Bounds from concavity in the Hubbard model on a chain with pentagons and five sites per cell at n = 1

Spin-½ electrons move on an infinite one-dimensional lattice with sites A, B, C, D and E in each cell. Each cell's bonds, with the far end's cell offset in brackets, are of four types:
  α: A–C, A–C(1)
  β: B–D, D–E(1)
  γ: C–D
  δ: C–E, C–B(1)
Coordination numbers are 2 for A, B and E, 5 for C, and 3 for D.

  H = −Σ_bonds t T_ij + Σ_sites U d_i,

with T_ij = Σ_σ (c†_iσ c_jσ + h.c.), n_i = n_i↑ + n_i↓ and d_i = n_i↑ n_i↓. Here t = 1 and U = 4. There is n = 1 electron per site, and e is the ground-state energy per site. What do energy bounds at other values of U prove about w = ⟨∂H/∂U⟩ per site, in any ground state at U = 4?

Bounds on e and w are rounded outwards (lower ones down, upper ones up), and a tiny safety margin can shift even round values. Gaps come from the printed numbers.

Here w = 0.2⟨d_i on A⟩ + 0.4⟨d_i on B and E⟩ + 0.2⟨d_i on C⟩ + 0.2⟨d_i on D⟩, averaged over equivalent terms. The ground state at U = 4 is a trial state at any other U, so e(U) ≤ e(4) + (U − 4)w. A lower bound at a larger U therefore limits w from below, and one at a smaller U from above.

Lower bounds come from Anderson's argument. In a symmetry-averaged state equivalent terms have equal means, so one cell of H − μ Σ n_i has the same mean as any cluster operator h with the same total coefficient for each type of term. That mean is at least the lowest level of h over all particle numbers, or the sum of these if several clusters share h. The equivalent sites are B ~ E. The coefficients are optimized on the sites C0 D0 C1 E1 (I) and A0 C0 B1 D1 (II), and then on A0 C0 A1 B1 C1 D1 C2 E2, there with T_ij and S_i·S_j allowed on further pairs (S_i the spin at i), in 5 s a point. Sites are named by position, so B1 is site B of cell 1. Upper bounds are from matrix-product states of bond dimension up to 56. The gap between the two is given relative to the energy that the upper bound gains over uncorrelated sites, filled at random so as to minimize just the on-site terms. These have energy 0.

At U = 4, with sites numbered from 1 as listed, the coefficients on four sites, at μ = 2, round to
  h on I = −1.45 T_24 − T_12 − 0.22 T_34 + 3.12 d_4 + 0.5 d_1 − 0.24 d_3 + 4.79 d_2 − 1.56 n_4 − 0.25 n_1 + 0.12 n_3 − 2.39 n_2.
  h on II = −2 T_12 − 0.55 T_34 − 1.78 T_23 + 4 d_1 + 4.88 d_3 + 3.74 d_2 − 0.79 d_4 − 2 n_1 − 2.44 n_3 − 1.87 n_2 + 0.39 n_4.
With 0, 1, 2, … electrons the lowest levels are about 0.00, −3.68, −5.96, −6.259, −6.260, −6.259, −5.96, −3.68, 0.01 on I; 0.00, −4.74, −8.47, −9.772, −9.775, −9.781, −8.48, −4.75, −0.01 on II. The proved minima give e ≥ [−6.2600 − 9.7814 + 2 × 5]/5 ≥ −1.209. A separate certificate, not shown, has less rounded coefficients, and its own minima over all particle numbers give −1.207.

At U = 8, the coefficients on four sites, at μ = 4, round to
  h on I = −1.32 T_24 − T_12 − 0.27 T_34 + 6.02 d_4 + 0.58 d_1 − 0.15 d_3 + 8.53 d_2 − 3.01 n_4 − 0.29 n_1 + 0.07 n_3 − 4.27 n_2.
  h on II = −2 T_12 − 0.68 T_34 − 1.73 T_23 + 8 d_1 + 9.98 d_3 + 7.57 d_2 − 0.53 d_4 − 4 n_1 − 4.99 n_3 − 3.78 n_2 + 0.27 n_4.
The levels are about 0.00, −5.25, −8.43, −8.844, −8.852, −8.854, −8.44, −5.27, −0.02 on I; 0.00, −6.85, −12.27, −15.052, −15.048, −15.042, −12.26, −6.83, 0.02 on II. The proved minima give e ≥ [−8.8536 − 15.0523 + 4 × 5]/5 ≥ −0.782. A separate certificate with less rounded coefficients gives −0.780.

The table's other lower bounds, including all those on 8 sites, come from separate certificates that are not shown. Unless stated otherwise, what follows uses the better lower bound in each row.
U | lower bound, 4 sites | lower bound, 8 sites | upper bound | gap
0 | −2.001 | −1.653 | – | –
1 | −1.763 | −1.413 | – | –
2 | −1.552 | −1.203 | −0.945 | 27%
3 | −1.367 | −1.025 | – | –
4 | −1.207 | −0.880 | −0.650 | 35%
6 | −0.958 | −0.672 | – | –
8 | −0.780 | −0.535 | −0.380 | 41%
12 | −0.558 | −0.375 | – | –
16 | −0.430 | −0.287 | – | –

The chords from U = 4 are:
  to 0: w ≤ (−0.650 + 1.653)/4 ≤ 0.251
  to 1: w ≤ (−0.650 + 1.413)/3 ≤ 0.255
  to 2: w ≤ (−0.650 + 1.203)/2 ≤ 0.277
  to 3: w ≤ (−0.650 + 1.025) ≤ 0.375
  to 6: w ≥ (−0.672 + 0.650)/2 ≥ −0.011
  to 8: w ≥ (−0.535 + 0.650)/4 ≥ 0.028
  to 12: w ≥ (−0.375 + 0.650)/8 ≥ 0.034
  to 16: w ≥ (−0.287 + 0.650)/12 ≥ 0.030
So 0.034 ≤ w ≤ 0.251, from U = 12 and 0. The trial state has 0.109 (uncertified). With four sites the range is 0.018 to 0.338. The short chord to 6 is not the best, and over so small a step the gap 0.23 amounts to 0.12 in w.

At U = 2 the best chords go to 8 and 0: w ≥ (−0.535 + 0.945)/6 ≥ 0.068 and w ≤ (−0.945 + 1.653)/2 ≤ 0.354, against 0.175 in the trial state.
At U = 8 the best chords go to 16 and 4: w ≥ (−0.287 + 0.380)/8 ≥ 0.011 and w ≤ (−0.380 + 0.880)/4 ≤ 0.125, against 0.042 in the trial state.
These two ranges overlap, so they do not prove that w changes at all. Concavity also fills in the table: e(5) is at least the average of −0.880 and −0.672, so at least −0.776, and at most −0.650 + 1 × (0.251) ≤ −0.399.